Lattice gas on the lattice of corner-sharing octahedra, with a hard core, V₄ and V₄′

The infinite lattice of corner-sharing octahedra consists of the integer points (x, y, z) with exactly one odd coordinate, with metric R² = x² + y² + z². Each site has an occupation n = 0 or 1, and H = Σ V nᵢnⱼ, counting each pair once, with couplings labelled by symmetry class. No two particles may form a pair of class 1, 2, 2′ or 3.

class | R² | example | pairs per site
1 | 2 | (1,0,0) to (0,1,0) | 4
2 | 4 | (0,1,0) to (2,1,0), ends share 2 class-1 neighbours | 2
2′ | 4 | (−1,0,0) to (1,0,0), ends share 4 class-1 neighbours | 1
3 | 6 | (2,1,0) to (0,0,1) | 8
4 | 8 | (−1,0,0) to (1,2,0), a site at its midpoint | 4
4′ | 8 | (0,0,1) to (2,2,1), no site at its midpoint | 2

Bound the least energy per site E₀ at each density θ from 0 to close packing, for (V₄, V₄′) = (5, −2) and (12, 1).

With spatial averages θ = ⟨n⟩ and P = ⟨nᵢnⱼ⟩, the energy per site is E = 4V₄P₄ + 2V₄′P₄′. An inequality that holds in every state of a small cluster can be averaged over all the cluster's symmetry images. That makes it a linear constraint on these moments in any configuration, periodic or not. Below, a, b, c, … are the values on a cluster's sites, in order, and brackets give the classes of their pairs. Coexisting domains of two structures attain the chord between their points (θ, E). Kanamori's method proves a chord to be E₀ by writing E minus the chord as a sum of nonnegative terms.

For (5, −2), E = 20P₄ − 4P₄′. A search of periodic cells suggests these structures, with moments (θ, P₄, P₄′):
I: the empty lattice; (0, 0, 0); E = 0
II: particles only where 2x + 2y + z ≡ 1 mod 8 (12-site cell, space group I4/mmm); (1/12, 0, 1/12); E = −1/3
III: particles only at (0,−1,−2), (0,0,1), (2,2,1), (0,4,1), (1,2,4), with periods (4,0,0), (2,6,0), (2,0,6) (54-site cell, space group P-1); (5/54, 0, 1/18); E = −2/9
IV: particles only where 9x + 3y + 2z ≡ 0, 3, 12 mod 24 (36-site cell, space group Aem2); (1/9, 1/72, 1/18); E = 1/18
V: particles only at (0,1,0), with periods (2,2,0), (2,0,2), (0,2,2) (6-site cell, space group I4/mmm); (1/6, 1/6, 1/6); E = 8/3

On the pair a (0,0,1), b (2,2,1) [in class 4′], L₁ = ⟨a(1−b)⟩ = θ − P₄′ ≥ 0.
Chord I–II is exact, as E + 4θ = 4L₁ + 20P₄ ≥ 0.
On the 21-site cluster a (0,0,−1), b (2,0,−1), c (0,2,−1), d (0,−1,0), e (2,−1,0), f (−1,0,0), g (1,0,0), k (0,1,0), l (2,1,0), m (−1,2,0), o (1,2,0), p (0,0,1), r (2,0,1), s (0,2,1), t (2,2,1), u (0,−1,2), v (−1,0,2), w (1,0,2), β (0,1,2), γ (2,1,2), ζ (1,2,2), add these lines, whose means follow the arrows:
  t + γ + ζ − (b + c + e + m + u + v) − 2(a + d + f + g + k + p) → −15θ
  ar + as + bp + cp + dl + dβ + ek + fo + fw + gm + gv + ku → 12P₄
  −(gζ + kγ + pt) − 2(lβ + ow + rs) → −9P₄′
  au + av + bf + cd + dm + ef − (bw + cβ + eo + lm + rv + su) → 0, in a further class 5, with R² = 10
  bm + bu + bβ + ce + cv + cw + es + ev + lv + mr + mu + ou − (aγ + aζ + bζ + cγ + dt + dζ + eζ + ft + fγ + mγ + tu + tv) → 0, in a further class 7, with R² = 14
Over 228 allowed states the least sum is −2, so L₂ = 2 − 15θ + 12P₄ − 9P₄′ ≥ 0.
On a (0,0,−1), b (2,0,−1), c (0,2,−1), d (2,2,−1), e (0,−1,0), f (2,−1,0), g (−1,0,0), k (1,0,0), l (3,0,0), m (0,1,0), o (2,1,0), p (1,2,0), r (0,0,1), s (2,0,1), t (0,2,1), u (2,2,1), v (0,−1,2), w (2,−1,2), β (1,0,2), γ (0,1,2), ζ (2,1,2), η (1,2,2), add:
  5η − (a + b + e + f + k + m + o + p + r + s + t + u + β + γ + ζ) → −10θ
  as + at + br + bu + eo + eγ + fm + fζ → 8P₄
  mζ + oγ + pβ + ru + st − 5kη → 0, in class 4′
  aβ + aγ + bβ + bζ + ep + et + fp + fu − 2(cη + dη + vη + wη) → 0, in class 5
  au + bt + eζ + fγ − 2(gη + lη) → 0, in a further class 6, with R² = 12
  aζ + bγ + eu + ft − (aη + bη + eη + fη) → 0, in class 7
Over 290 allowed states the least sum is −1, so L₃ = 1 − 10θ + 8P₄ ≥ 0.
Chord II–III is not proved: E − (12θ − 64/45) = (4/9)L₂ + (8/15)L₃ + (52/5)P₄ ≥ 0 falls 4/45 short.
Chord III–IV is not proved: E − (15θ − 31/18) = (4/9)L₂ + (5/6)L₃ + 8P₄ ≥ 0 falls 1/9 short, at moments (1/10, 0, 1/18) for which no structure was found.
On a (1,0,0), b (0,1,0), c (2,1,0), d (1,2,0), e (0,0,1), f (2,0,1), g (0,2,1), k (2,2,1), l (1,0,2), m (0,1,2), o (2,1,2), p (1,2,2) [60 pairs excluded; ap, bo, cm, dl, ek, fg in class 4′], the integer N = a+b+c+d+e+f+g+k+l+m+o+p has ⟨N⟩ = 12θ and ⟨N²⟩ = 12θ + 12P₄′, so (N−1)(N−2) ≥ 0 gives L₄ = 1 − 12θ + 6P₄′ ≥ 0.
Chord IV–V is exact, as E − (47θ − 31/6) = (5/3)L₂ + (11/6)L₄ ≥ 0.
Also 1/6 − θ = L₁ + (1/6)L₄, so V is close-packed.

A linear program at fixed θ also bounds E₀, starting from the range that the one-site moment leaves each term alone (Fréchet's inequalities). The table gives its bound at the θ of II, III, IV and V as larger clusters are admitted, and the worst gap there, relative to |E| = 8/3 of V.

θ | 1/12 | 5/54 | 1/9 | 1/6 | gap
each term alone (Fréchet) | −1/3 | −10/27 | −4/9 | −2/3 | 125%
plus L on ≤ 12 sites | −1/3 | −10/27 | −4/9 | −2/3 | 125%
plus L on ≤ 21 sites | −1/3 | −22/81 | 1/18 | 8/3 | 1.9%
plus L on ≤ 22 sites | −1/3 | −22/81 | 1/18 | 8/3 | 1.9%

For (12, 1), E = 48P₄ + 2P₄′. The candidates are:
I: θ = 0, E = 0
VI: particles only at (0,0,1), with periods (2,2,2), (2,−2,2), (−2,2,2) (12-site cell, space group I4/mmm); (1/12, 0, 0); E = 0
VII: particles only at (3,0,0), (2,3,0), (0,−4,1), (−4,0,1), (0,0,1), (0,5,2), (0,0,5), with periods (2,2,2), (6,0,−6), (0,6,−6) (81-site cell, space group P-1); (7/81, 0, 1/162); E = 1/81
III: θ = 5/54, E = 1/9
IV: θ = 1/9, E = 7/9
V: θ = 1/6, E = 25/3

Chord I–VI is exact, as E = 48P₄ + 2P₄′ ≥ 0.
Chord VI–VII is exact, as E − (4θ − 1/3) = (1/3)L₄ + 48P₄ ≥ 0.
On a cluster of 26 sites, optimized weights (not listed), checked on all 511 allowed states, give L₅ = 9 − 104θ + 70P₄ + 37P₄′ ≥ 0.
Chord VII–III is not proved: E − (16θ − 282/185) = (192/185)L₃ + (2/37)L₅ + (6644/185)P₄ ≥ 0 falls 769/4995 short.
Chord III–IV is not proved: E − (36θ − 652/185) = (562/185)L₃ + (2/37)L₅ + (3684/185)P₄ ≥ 0 falls 503/1665 short, at moments (1/10, 0, 7/185) for which no structure was found.
Chord IV–V is exact, as E − (136θ − 43/3) = 4L₂ + (19/3)L₄ ≥ 0.
So at chemical potential μ the ground state has θ = 1/12 for 0 < μ < 4. This leaves out the structures next to an unproved chord. At θ = 1/6 the linear program's bound, with Fréchet's inequalities always kept, drops from 25/3 to 13/3 without L₂ and 2309/537 without L₄. No other single L matters there.

The searches whose results were kept took 2 s.